The saturation field of the spin-½ Heisenberg three-leg triangular strip

Each cell n ∈ ℤ has spins aₙ, bₙ and cₙ of length ½ (ħ = 1), and

H = H₀ − h Sᶻ_total, with H₀ = Σₙ [aₙ·aₙ₊₁ + bₙ·bₙ₊₁ + cₙ·cₙ₊₁ + 1.5 (aₙ·bₙ + bₙ·cₙ + bₙ·aₙ₊₁ + cₙ·bₙ₊₁)].

Bracket h_sat, the least h at which the polarized state is a ground state.

Bounds are rounded outwards (lower ones down, upper ones up).

The polarized state has ⟨H₀⟩ = 3 × 1/4 + 4 × 1.5 × 1/4 = 2.25 per cell. A magnon (one spin lowered by a step) of momentum k costs an eigenvalue of h + T, where the Hermitian matrix T has

T_aa = −2.5 + cos k, T_bb = −4 + cos k, T_cc = −2.5 + cos k, T_ab = 0.75 (1 + e^(−ik)), T_ac = 0, T_bc = 0.75 (1 + e^(−ik)).

With u = cos k, det(h + T) = (h + u − 2.5)(h² + 2uh − 6.5h + u² − 8.75u + 7.75). This is h(h − 4.5)(h − 1.5) at k = 0 and (h − 5)(h − 3.5)² at k = π. Over all k, the largest root in h occurs at cos k = −11/16. Below it a magnon lowers the energy, so h_sat ≥ h₁ = 5.0625, where det(h + T) = (u + 2.5625)(u + 0.6875)².

For each spin let ν = ½ − Sᶻ and β = S⁺. Then, summing the quadratic form over sites, H = const + β†(h + T)β + V, with

V = Σₙ [ν(aₙ)ν(aₙ₊₁) + ν(bₙ)ν(bₙ₊₁) + ν(cₙ)ν(cₙ₊₁) + 1.5 [ν(aₙ)ν(bₙ) + ν(bₙ)ν(cₙ) + ν(bₙ)ν(aₙ₊₁) + ν(cₙ)ν(bₙ₊₁)]].

Every part is nonnegative at h₁, so h_sat = h₁ exactly.

For comparison, H is the sum of the translates of

K = a₁·a₂ + b₁·b₂ + c₁·c₂ + (3/4) (a₁·b₁ + a₂·b₂ + b₁·c₁ + b₂·c₂) + (3/2) (b₁·a₂ + c₁·b₂) − h[(1/2) (aᶻ₁ + aᶻ₂ + bᶻ₁ + bᶻ₂ + cᶻ₁ + cᶻ₂)],

whose polarized state lies below all its states with 1, 2, 3 and 4 magnons beyond h ≈ 5.392, 4.566, 3.044 and 2.283 respectively (no larger number needs more than the highest of these), so h_sat ≤ 5.392. Adding to K the best terms that cancel between translates gives 5.06251.

With coupling g on aₙ·bₙ + bₙ·cₙ + bₙ·aₙ₊₁ + cₙ·bₙ₊₁, and 2, 3 and 4 magnons kept within spans of only 32, 16 and 10 sites, which can understate or hide their binding:

g | h₁ | reached at | from 2 to 4 magnons | best upper bound on c₁…a₄
−1.5 | 0.5625 | cos k = −11/16 | 0.6441 (N = 3) | 0.7696
0.375 | 2.75 | k = π | not needed | 2.7501
0.75 | 3.5 | k = π | not needed | 3.5001
2.25 | 441/64 ≈ 6.8906 | cos k = 1/64 | not needed | 6.8907
3 | 9 | k = 0 | not needed | 9.0001
4.5 | 13.5 | k = 0 | not needed | 13.5001